A wire network of eight cells at flux 1/3 per square

1 2 3 3 ·
4 2 3 3 ·
5 6 7 8 8

Equal digits mark the unit squares of one cell, and thin wires follow the cells' outlines. With f = 1/3 flux quanta per square, bound the lowest eigenvalue λ of (−i d/ds − a)², where a is the vector potential along a wire and junctions are Kirchhoff. In a superconductor, λ sets the Little–Parks shift of Tc.

Bounds are rounded outwards (lower ones down, upper ones up). Percentages come from the printed bounds.

From the picture's lower left corner, the junctions are at A(1, 3), B(2, 3), C(0, 2), D(1, 2), E(0, 1), F(1, 1), G(2, 1), H(3, 1), I(4, 1), J(1, 0), K(2, 0), L(3, 0). A ring of length P whose flux is δ from an integer costs at least (2πδ/P)². Share out each wire's kinetic energy among rings:

cells enclosed | wires | P | flux | level | share | share×level ≥
1 | AC AD CD | 4 | 1/3 | π²/36 | 1/5 | 0.0548
2 | AB AD BG DF FG | 6 | 2/3 | π²/81 | 3/10 | 0.0365
3 | BG BI GH HI | 8 | 4/3 | π²/144 | 3/5 | 0.0411
4 | CD CE DF EF | 4 | 1/3 | π²/36 | 1/10 | 0.0274
5 | EF EJ FJ | 4 | 1/3 | π²/36 | 1/5 | 0.0548
6 | FG FJ GK JK | 4 | 1/3 | π²/36 | 1/10 | 0.0274
7 | GH GK HL KL | 4 | 1/3 | π²/36 | 1/10 | 0.0274
8 | HI HL IL | 6 | 2/3 | π²/81 | 2/5 | 0.0487
1, 4 | AC AD CE DF EF | 6 | 2/3 | π²/81 | 1/10 | 0.0121
6, 7 | FG FJ GH HL JK KL | 6 | 2/3 | π²/81 | 1/10 | 0.0121
1, 2, 4 | AB AC BG CE EF FG | 8 | 4/3 | π²/144 | 1/10 | 0.0068
2, 3, 8 | AB AD BI DF FG GH HL IL | 14 | 8/3 | π²/441 | 1/10 | 0.0022
4, 5, 6, 7 | CD CE DF EJ FG GH HL JK KL | 10 | 4/3 | π²/225 | 1/10 | 0.0043
2, 3, 6, 7, 8 | AB AD BI DF FJ IL JK KL | 14 | 10/3 | π²/441 | 3/10 | 0.0067

No wire's shares may exceed 1 in all, and each wire collects share×level from every ring through it. The phase θ is for later.

wire | cells beside it | ℓ | θ = 2πf∫x dy | share used | cost per probability
AB | 2 | 1 | 0 | 4/5 | 0.0365 + 0.0068 + 0.0022 + 0.0067 = 0.0522
AC | 1 | 2 | 0 | 2/5 | 0.0548 + 0.0121 + 0.0068 = 0.0737
AD | 1, 2 | 1 | −2π/3 | 1 | 0.0548 + 0.0365 + 0.0121 + 0.0022 + 0.0067 = 0.1123
BG | 2, 3 | 2 | −8π/3 | 1 | 0.0365 + 0.0411 + 0.0068 = 0.0844
BI | 3 | 4 | −16π/3 | 1 | 0.0411 + 0.0022 + 0.0067 = 0.0500
CD | 1, 4 | 1 | 0 | 2/5 | 0.0548 + 0.0274 + 0.0043 = 0.0865
CE | 4 | 1 | 0 | 2/5 | 0.0274 + 0.0121 + 0.0068 + 0.0043 = 0.0506
DF | 2, 4 | 1 | −2π/3 | 1 | 0.0365 + 0.0274 + 0.0121 + 0.0022 + 0.0043 + 0.0067 = 0.0892
EF | 4, 5 | 1 | 0 | 1/2 | 0.0274 + 0.0548 + 0.0121 + 0.0068 = 0.1011
EJ | 5 | 2 | 0 | 3/10 | 0.0548 + 0.0043 = 0.0591
FG | 2, 6 | 1 | 0 | 4/5 | 0.0365 + 0.0274 + 0.0121 + 0.0068 + 0.0022 + 0.0043 = 0.0893
FJ | 5, 6 | 1 | −2π/3 | 7/10 | 0.0548 + 0.0274 + 0.0121 + 0.0067 = 0.1010
GH | 3, 7 | 1 | 0 | 1 | 0.0411 + 0.0274 + 0.0121 + 0.0022 + 0.0043 = 0.0871
GK | 6, 7 | 1 | −4π/3 | 1/5 | 0.0274 + 0.0274 = 0.0548
HI | 3, 8 | 1 | 0 | 1 | 0.0411 + 0.0487 = 0.0898
HL | 7, 8 | 1 | −2π | 4/5 | 0.0274 + 0.0487 + 0.0121 + 0.0022 + 0.0043 = 0.0947
IL | 8 | 4 | −10π/3 | 4/5 | 0.0487 + 0.0022 + 0.0067 = 0.0576
JK | 6 | 1 | 0 | 3/5 | 0.0274 + 0.0121 + 0.0043 + 0.0067 = 0.0505
KL | 7 | 1 | 0 | 3/5 | 0.0274 + 0.0121 + 0.0043 + 0.0067 = 0.0505

The cheapest wire bounds the whole, so λ ≥ 0.0500, set by BI. From above, London's trial state has constant modulus. If its phase winds (0, 1, 1, 0, 1, 0, 0, 1) times around the cells, its loop currents 2πj obey Kirchhoff's equations, with lengths as resistances and winding − flux as the source:

4j₁ − j₂ − j₄ = −1/3
−j₁ + 6j₂ − 2j₃ − j₄ − j₆ = 1 − 2/3
−2j₂ + 8j₃ − j₇ − j₈ = 1 − 4/3
−j₁ − j₂ + 4j₄ − j₅ = −1/3
−j₄ + 4j₅ − j₆ = 1 − 1/3
−j₂ − j₅ + 4j₆ − j₇ = −1/3
−j₃ − j₆ + 4j₇ − j₈ = −1/3
−j₃ − j₇ + 6j₈ = 1 − 2/3

Thus j ≈ (−0.1048170, −0.0064391, −0.0534576, −0.0794954, 0.1266078, −0.0807402, −0.1097961, 0.0283466), and Σj×(right side) ≈ 0.234476. Times 4π², over the total length 28, this gives λ ≤ 0.3306. The windings (0, 1, 1, 0, 0, 1, 0, 1) give the next-lowest value, 0.3502.

Solving on each wire gives an exact count. The levels below k² number Σ⌊kℓ/π⌋ plus the negative pivots of the Hermitian matrix with diagonal Σ cot kℓ and off-diagonals −Σexp(iθ)/sin kℓ.

Here every kℓ is below π, so only the pivots count.

k | pivots, A to L | count
0.4053 | 5.61, 2.08, 5.09, 4.25, 4.06, 6.77, 5.93, 5.91, 0.547, 4.29, 4.00, 0.0028 | 0
0.4054 | 5.61, 2.08, 5.08, 4.25, 4.06, 6.77, 5.93, 5.91, 0.545, 4.29, 4.00, −0.0075 | 1

The count gives 0.164268 ≤ λ ≤ 0.164350. The rings reach 30% of that upper bound, and London's exceeds it by 101%.

The three methods at this and other fields:

flux f | rings' bound, best shares | λ | London's bound | windings
1/12 | 0.0424 | 0.0821 to 0.0822 | 0.101 | (0, 0, 1, 0, 0, 0, 0, 0)
1/6 | 0.0623 | 0.148 to 0.149 | 0.209 | (0, 1, 1, 0, 0, 0, 0, 0)
1/4 | 0.0828 | 0.156 to 0.157 | 0.241 | (0, 1, 1, 0, 0, 0, 0, 1)
1/3 | 0.0519 | 0.164268 to 0.164350 | 0.331 | (0, 1, 1, 0, 1, 0, 0, 1)
5/12 | 0.0548 | 0.140 to 0.141 | 0.375 | (0, 1, 2, 1, 0, 1, 0, 1)
1/2 | 0.0737 | 0.116 to 0.117 | 0.325 | (0, 1, 2, 1, 0, 1, 0, 1)